Keeping one direction of a positive remainder for a quadratic-plus-quartic potential in three dimensions

A particle in three dimensions has H = −∇² + V with V = r⁴ + r² (ħ²/2m = 1). E₀ is its lowest energy. Compare V with a solvable potential, then improve that bound by the Cauchy–Schwarz inequality.

Bounds are rounded outwards (lower ones down, upper ones up). Percentages come from the rounded numbers as printed.

The ground state has no node, so work among radial states. Here ∇²ψ = ψ″ + 2ψ′/r, with weight r².

With the harmonic potential V₀ = 4r², H₀ has levels eₙ = 2(4n + 3). It has φ = e^(−r²) at energy e₀ = 6 and a gap Δ = 8 above it. The remainder P = V − V₀ + 9/4 is nonnegative,
  V − V₀ + 9/4 = r⁴ − 3r² + 9/4 = (r² − 3/2)² ≥ 0
and dropping it gives E₀ ≥ 6 − 9/4 = 15/4.

Keep instead P ≥ |Pφ⟩⟨Pφ|/⟨P⟩ and H₀ ≥ e₀ + Δ(1 − |φ⟩⟨φ|). Their sum exceeds e₀ by at least the lower eigenvalue δ of a 2 × 2 matrix on the span of φ and Pφ, with trace Δ + ⟨P²⟩/⟨P⟩ and determinant Δ⟨P⟩. Averaging over the normalized φ², ⟨rⁿ⁺²⟩/⟨rⁿ⟩ = (n + 3)/4, so ⟨r²⟩ = 3/4, ⟨r⁴⟩ = 15/16, ⟨r⁶⟩ = 105/64 and ⟨r⁸⟩ = 945/256. Then
  ⟨P⟩ = ⟨r⁴ − 3r² + 9/4⟩ = 15/16 − 9/4 + 9/4 = 15/16
  ⟨P²⟩ = ⟨r⁸ − 6r⁶ + 27r⁴/2 − 27r²/2 + 81/16⟩ = 945/256 − 315/32 + 405/32 − 81/8 + 81/16 = 369/256
  trace = 8 + (369/256)/(15/16) = 763/80 and determinant = 15/2
so E₀ ≥ 15/4 + δ = 15/4 + 763/160 − √((763/160)² − 15/2) > 4.6147. From above, φ itself gives E₀ ≤ 15/4 + 15/16 = 75/16 = 4.6875.

Take ψ = (1 + r²/2)φ with φ = e^(−5r²/4), so that ψ′/φ = −5r³/4 − 3r/2. Averaging over the normalized φ², ⟨rⁿ⁺²⟩/⟨rⁿ⟩ = (n + 3)/5, so ⟨r²⟩ = 3/5, ⟨r⁴⟩ = 3/5, ⟨r⁶⟩ = 21/25 and ⟨r⁸⟩ = 189/125. Then
  norm = ⟨r⁴/4 + r² + 1⟩ = 3/20 + 3/5 + 1 = 7/4
  kinetic = ⟨25r⁶/16 + 15r⁴/4 + 9r²/4⟩ = 21/16 + 9/4 + 27/20 = 393/80
  potential = ⟨r⁸/4 + 5r⁶/4 + 2r⁴ + r²⟩ = 189/500 + 21/20 + 6/5 + 3/5 = 807/250
and E₀ ≤ (393/80 + 807/250)/(7/4) = 16281/3500 < 4.6518.

So 4.6147 ≤ E₀ ≤ 4.6518, a gap of 0.80% of the zero-point energy. Numerically (uncertified) E₀ ≈ 4.64881. On the same scale the lower bounds 3.7500 and 4.6147 miss it by 19% and 0.73%, and the upper bounds 4.6875 and 4.6518 by 0.83% and 0.064%. The projection recovers 96% of what dropping P lost.